An exotic atom with one τ⁻, one p̄ and three K⁻ around a charge 6

One τ⁻, one p̄ and three K⁻, with masses rounded to 11/3, 15/8 and 1, move in the continuum around a fixed point charge, with Coulomb forces alone: H = Σ (pᵢ²/(2mᵢ) − 6/rᵢ) + Σ 1/rᵢⱼ. The K⁻ are bosons. Bound the lowest energy E.

Final and intermediate bounds are rounded outwards (lower ones down, upper ones up). Gaps come from the printed bounds.

1. No repulsion. The 1s orbitals have exponents 22, 45/4 and 6 and energies −66, −135/4 and −18, so E ≥ −66 − 135/4 − 3·18 = −153.75.

2. Pair projections. By Cauchy–Schwarz, 1/rᵢⱼ is at least 1/⟨rᵢⱼ⟩ times the projector on both being in 1s. For 1s exponents a and b, ⟨r⟩ = 3/(2a) + 3/(2b) − (3a² + 7ab + 3b²)/(2(a + b)³). With lengths in units of 1/6:
τ⁻p̄: ⟨r⟩ = 3/(22/3) + 3/(15/4) − (3·(11/3)² + 7·(11/3)·(15/8) + 3·(15/8)²)/(2·(133/24)³) ≤ 0.9183, and 6/0.9183 ≥ 6.533
τ⁻K⁻: ⟨r⟩ = 3/(22/3) + 3/2 − (3·(11/3)² + 7·(11/3) + 3·1²)/(2·(14/3)³) ≤ 1.570, and 6/1.570 ≥ 3.821
p̄K⁻: ⟨r⟩ = 3/(15/4) + 3/2 − (3·(15/8)² + 7·(15/8) + 3·1²)/(2·(23/8)³) ≤ 1.739, and 6/1.739 ≥ 3.450
K⁻K⁻: ⟨r⟩ = 35/16 ≤ 2.188, and 6/2.188 ≥ 2.742
Leaving 1s costs at least 49.5 for τ⁻, 25.31 for p̄ and 13.5 for K⁻. The projectors commute, so it's enough to list the extra energy by how many of each species stay in 1s:
(1, 1, 3): 6.533 + 3·3.821 + 3·3.450 + 3·2.742 = 36.572
(1, 1, 2): 13.5 + 6.533 + 2·3.821 + 2·3.450 + 2.742 = 37.317
(1, 1, 1): 2·13.5 + 6.533 + 3.821 + 3.450 = 40.804
(1, 0, 3): 25.31 + 3·3.821 + 3·2.742 = 44.999
(0, 1, 3): 49.5 + 3·3.450 + 3·2.742 = 68.076
In all other cases the excitations alone cost more than the first row. The least is at (1, 1, 3), so E ≥ −615/4 + 36.572 ≥ −117.18.

3. A trial state. The orbital e^(−ar) has ⟨p²⟩ = a² and ⟨1/r⟩ = a, and repels e^(−br) by ab(a² + 3ab + b²)/(a + b)³. Use e^(−22r) for τ⁻, e^(−10r) for p̄ and e^(−3.8r) for K⁻.
τ⁻: 22²/(22/3) − 6·22 = −66
p̄: 10²/(15/4) − 6·10 ≤ −33.33
K⁻: 3.8²/2 − 6·3.8 = −15.58
τ⁻p̄: ⟨1/r⟩ = 22·10·(22² + 3·22·10 + 10²)/32³ ≤ 8.353
τ⁻K⁻: ⟨1/r⟩ = 22·3.8·(22² + 3·22·3.8 + 3.8²)/25.8³ ≤ 3.648
p̄K⁻: ⟨1/r⟩ = 10·3.8·(10² + 3·10·3.8 + 3.8²)/13.8³ ≤ 3.304
K⁻K⁻: ⟨1/r⟩ = 5·3.8/8 = 2.375
E ≤ −66 − 33.33 − 3·15.58 + 8.353 + 3·3.648 + 3·3.304 + 3·2.375 ≤ −109.73.

Result: −117.18 ≤ E ≤ −109.73. The gap is 16.9% of the trial energy's rise above step 1, 44.02. The trial orbitals correspond to charges of about 6.00 for τ⁻, 5.33 for p̄ and 3.80 for K⁻.

Second case. One τ⁻, one p̄ and three K⁻, with masses rounded to 11/3, 15/8 and 1, move in the continuum around a fixed point charge, with Coulomb forces alone: H = Σ (pᵢ²/(2mᵢ) − 8/rᵢ) + Σ 1/rᵢⱼ.

1. No repulsion. The 1s orbitals have exponents 88/3, 15 and 8 and energies −352/3, −60 and −32, so E ≥ −352/3 − 60 − 3·32 = −820/3 ≥ −273.34.

2. Pair projections. With lengths in units of 1/8:
τ⁻p̄: ⟨r⟩ = 3/(22/3) + 3/(15/4) − (3·(11/3)² + 7·(11/3)·(15/8) + 3·(15/8)²)/(2·(133/24)³) ≤ 0.9183, and 8/0.9183 ≥ 8.711
τ⁻K⁻: ⟨r⟩ = 3/(22/3) + 3/2 − (3·(11/3)² + 7·(11/3) + 3·1²)/(2·(14/3)³) ≤ 1.570, and 8/1.570 ≥ 5.095
p̄K⁻: ⟨r⟩ = 3/(15/4) + 3/2 − (3·(15/8)² + 7·(15/8) + 3·1²)/(2·(23/8)³) ≤ 1.739, and 8/1.739 ≥ 4.600
K⁻K⁻: ⟨r⟩ = 35/16 ≤ 2.188, and 8/2.188 ≥ 3.656
Leaving 1s costs at least 88 for τ⁻, 45 for p̄ and 24 for K⁻.
(1, 1, 3): 8.711 + 3·5.095 + 3·4.600 + 3·3.656 = 48.764
(1, 1, 2): 24 + 8.711 + 2·5.095 + 2·4.600 + 3.656 = 55.757
(1, 1, 1): 2·24 + 8.711 + 5.095 + 4.600 = 66.406
(1, 0, 3): 45 + 3·5.095 + 3·3.656 = 71.253
(0, 1, 3): 88 + 3·4.600 + 3·3.656 = 112.768
In all other cases the excitations alone cost more than the first row. The least is at (1, 1, 3), so E ≥ −820/3 + 48.764 ≥ −224.57.

3. A trial state. Use e^(−29r) for τ⁻, e^(−13r) for p̄ and e^(−6r) for K⁻.
τ⁻: 29²/(22/3) − 8·29 ≤ −117.31
p̄: 13²/(15/4) − 8·13 ≤ −58.93
K⁻: 6²/2 − 8·6 = −30
τ⁻p̄: ⟨1/r⟩ = 29·13·(29² + 3·29·13 + 13²)/42³ ≤ 10.895
τ⁻K⁻: ⟨1/r⟩ = 29·6·(29² + 3·29·6 + 6²)/35³ ≤ 5.678
p̄K⁻: ⟨1/r⟩ = 13·6·(13² + 3·13·6 + 6²)/19³ ≤ 4.993
K⁻K⁻: ⟨1/r⟩ = 5·6/8 = 3.75
E ≤ −117.31 − 58.93 − 3·30 + 10.895 + 3·5.678 + 3·4.993 + 3·3.75 ≤ −212.08.

Result: −224.57 ≤ E ≤ −212.08. The gap is 20.4% of the trial energy's rise above step 1, 61.26. The trial orbitals correspond to charges of about 7.91 for τ⁻, 6.93 for p̄ and 6.00 for K⁻.

Third case. One τ⁻, one p̄ and three K⁻, with masses rounded to 11/3, 15/8 and 1, move in the continuum around a fixed point charge, with Coulomb forces alone: H = Σ (pᵢ²/(2mᵢ) − 30/rᵢ) + Σ 1/rᵢⱼ.

1. No repulsion. The 1s orbitals have exponents 110, 225/4 and 30 and energies −1650, −3375/4 and −450, so E ≥ −1650 − 3375/4 − 3·450 = −15375/4 ≥ −3843.8.

2. Pair projections. With lengths in units of 1/30:
τ⁻p̄: ⟨r⟩ = 3/(22/3) + 3/(15/4) − (3·(11/3)² + 7·(11/3)·(15/8) + 3·(15/8)²)/(2·(133/24)³) ≤ 0.9183, and 30/0.9183 ≥ 32.66
τ⁻K⁻: ⟨r⟩ = 3/(22/3) + 3/2 − (3·(11/3)² + 7·(11/3) + 3·1²)/(2·(14/3)³) ≤ 1.570, and 30/1.570 ≥ 19.10
p̄K⁻: ⟨r⟩ = 3/(15/4) + 3/2 − (3·(15/8)² + 7·(15/8) + 3·1²)/(2·(23/8)³) ≤ 1.739, and 30/1.739 ≥ 17.25
K⁻K⁻: ⟨r⟩ = 35/16 ≤ 2.188, and 30/2.188 ≥ 13.71
Leaving 1s costs at least 1237.5 for τ⁻, 632.8 for p̄ and 337.5 for K⁻.
(1, 1, 3): 32.66 + 3·19.10 + 3·17.25 + 3·13.71 = 182.84
(1, 1, 2): 337.5 + 32.66 + 2·19.10 + 2·17.25 + 13.71 = 456.57
(1, 0, 3): 632.8 + 3·19.10 + 3·13.71 = 731.23
(0, 1, 3): 1237.5 + 3·17.25 + 3·13.71 = 1330.38
In all other cases the excitations alone cost more than the first row. The least is at (1, 1, 3), so E ≥ −15375/4 + 182.84 ≥ −3661.0.

3. A trial state. Use e^(−110r) for τ⁻, e^(−54r) for p̄ and e^(−28r) for K⁻.
τ⁻: 110²/(22/3) − 30·110 = −1650
p̄: 54²/(15/4) − 30·54 = −842.4
K⁻: 28²/2 − 30·28 = −448
τ⁻p̄: ⟨1/r⟩ = 110·54·(110² + 3·110·54 + 54²)/164³ ≤ 44.22
τ⁻K⁻: ⟨1/r⟩ = 110·28·(110² + 3·110·28 + 28²)/138³ ≤ 25.93
p̄K⁻: ⟨1/r⟩ = 54·28·(54² + 3·54·28 + 28²)/82³ ≤ 22.59
K⁻K⁻: ⟨1/r⟩ = 5·28/8 = 17.5
E ≤ −1650 − 842.4 − 3·448 + 44.22 + 3·25.93 + 3·22.59 + 3·17.5 ≤ −3594.1.

Result: −3661.0 ≤ E ≤ −3594.1. The gap is 26.8% of the trial energy's rise above step 1, 249.7. The trial orbitals correspond to charges of about 30.0 for τ⁻, 28.8 for p̄ and 28.0 for K⁻. Each particle outside 1s adds at least 273 in step 2, where (1, 1, 2) is the cheapest of all cases, so their mean number in the ground state is at most 66.9/273 ≤ 0.25.